Four spin-½ fermions on a ring with a barrier

Four spin-½ fermions (ħ = m = 1) move in the continuum on a ring of circumference 4, with −2 ≤ x ≤ 2, in the potential v(x) = 0.2χ[−0.25, 0.25], where χ is 1 on its interval and 0 elsewhere. They have the Rydberg-dressed repulsion w(r) = 1/[1 + r⁶] along the chord r = (4/π)|sin(πΔx/4)|. E is the lowest singlet without flux. What does a flux Φ of half a quantum do?

Bounds, including those on w and one-particle levels, are rounded outwards (lower ones down, upper ones up). Gaps come from the printed numbers.

The lowest one-particle levels are:
Φ | orbital | free wavenumber | energy to first order in v | certified at least
0 | 1 | 0 | 0 + 0.025 | 0.023
0 | 2, 3 | ±(1/2)π | 1.234 + 0.025 ± 0.023 | 1.236, 1.281
0 | 4, 5 | ±π | 4.935 + 0.025 ± 0.016 | 4.943, 4.976
½ | 1, 2 | ±(1/4)π | 0.308 + 0.025 ± 0.024 | 0.309, 0.356
½ | 3, 4 | ±(3/4)π | 2.776 + 0.025 ± 0.020 | 2.781, 2.820
Dropping w gives E ≥ 2 × 0.023 + 2 × 1.236 = 2.518, and w ≥ w(4/π) ≥ 0.190 for each of six pairs raises that to 3.658.

A preliminary trial state gives E ≤ 5.77. Bazley's inequality w ≥ P[P(w + c)⁻¹P]⁻¹P − c holds for any projection P and shift c > 0. If P keeps the orbital products with energy under the cutoff 5.77 + 6c, all others stay at or above 5.77, and a finite matrix gives the bound. Projected singly, the pairs in the orbitals (1,1,2,2), even or odd under exchange, would trade means for harmonic means:
pair | number | ⟨w⟩ | 1/⟨1/(w + 0.2)⟩ − 0.2
(1,1) even | 1 | 0.628 | 0.487
(1,2) odd | 3 | 0.627 − 0.229 ≈ 0.398 | 0.326
(1,2) even | 1 | 0.627 + 0.229 ≈ 0.856 | 0.787
(2,2) even | 1 | 0.620 | 0.457
First order is about 2.518 + 0.628 + 3 × 0.398 + 0.856 + 0.620 ≈ 5.816. The cutoff 6.97 keeps ten singlets and gives 5.460. The best trial state's main configurations in the first eight orbitals have these uncertified weights.
orbitals | energy | in that matrix's lowest state | in the best trial state
(1,1,2,2) | 2 × 0.023 + 2 × 1.236 = 2.518 | 0.8167 | 0.9601
(1,1,3,3) | 2 × 0.023 + 2 × 1.281 = 2.608 | 0.1712 | 0.0285
(2,2,3,3) | 2 × 1.236 + 2 × 1.281 = 5.034 | 0.0117 | 0.0061
(1,2,3,4) | 0.023 + 1.236 + 1.281 + 4.943 = 7.483 | left out | 0.0026
(1,2,2,5) | 0.023 + 2 × 1.236 + 4.976 = 7.471 | left out | 0.0019
(1,2,2,3) | 0.023 + 2 × 1.236 + 1.281 = 3.776 | 0.0004 | 0.0003
all others | – | under 0.0005 | 0.0005

Rayleigh–Ritz gives upper bounds, and gaps are relative to w's effect, 3.25.
c | cutoff | states | lower | upper | gap | time
0.2 | 6.97 | 10 | 5.46 | 5.80 | 10% | 30 ms
1 | 11.77 | 33 | 5.7615 | 5.7684 | 0.21% | 30 ms
2 | 17.77 | 85 | 5.7653 | 5.7677 | 0.074% | 40 ms
5 | 35.77 | 323 | 5.76729 | 5.76741 | 0.0037% | 0.097 s
10 | 65.77 | 1148 | 5.7673803 | 5.7673896 | 0.00029% | 0.69 s
So 5.7673803 ≤ E ≤ 5.7673896. The trial state has ⟨Σw⟩ ≈ 3.20 and largest natural occupations 1.985, 1.940, 0.072, 0.003.

The same method encloses the other states.
state | bound without w | main orbitals and weight | lower | upper | minus E
lowest triplet at Φ = 0 | 2.563 | (1,1,2,3), over 99% | 5.863649 | 5.863661 | [0.0962594, 0.0962807]
lowest quintet at Φ = 0 | 7.483 | (1,2,3,4), over 99% | 10.622409 | 10.622422 | [4.8550194, 4.8550417]
lowest singlet at Φ = ½ | 1.330 | (1,1,2,2), 99% | 4.6023291 | 4.6023380 | [−1.1650605, −1.1650423]
lowest triplet at Φ = ½ | 3.755 | (1,1,2,3), 99% | 7.054539 | 7.054550 | [1.2871494, 1.2871697]
lowest quintet at Φ = ½ | 6.266 | (1,2,3,4), over 99% | 9.405506 | 9.405520 | [3.6381164, 3.6381397]
The flux lowers the ground state by between 1.1650423 and 1.1650605. The ground state is a singlet at both fluxes.

Other repulsions give:
w | ground state at Φ = 0 | at Φ = ½ | shift
0.1/[1 + r⁶] | singlet [2.84919, 2.84921] | singlet [1.66179, 1.66180] | [−1.18742, −1.18739]
0.25/[1 + r⁶] | singlet [3.34104, 3.34106] | singlet [2.15608, 2.15609] | [−1.18498, −1.18495]
0.5/[1 + r⁶] | singlet [4.15556, 4.15558] | singlet [2.97588, 2.97590] | [−1.17970, −1.17966]
1.5/[1 + r⁶] | singlet [7.36000, 7.36007] | singlet [6.21386, 6.21393] | [−1.14621, −1.14607]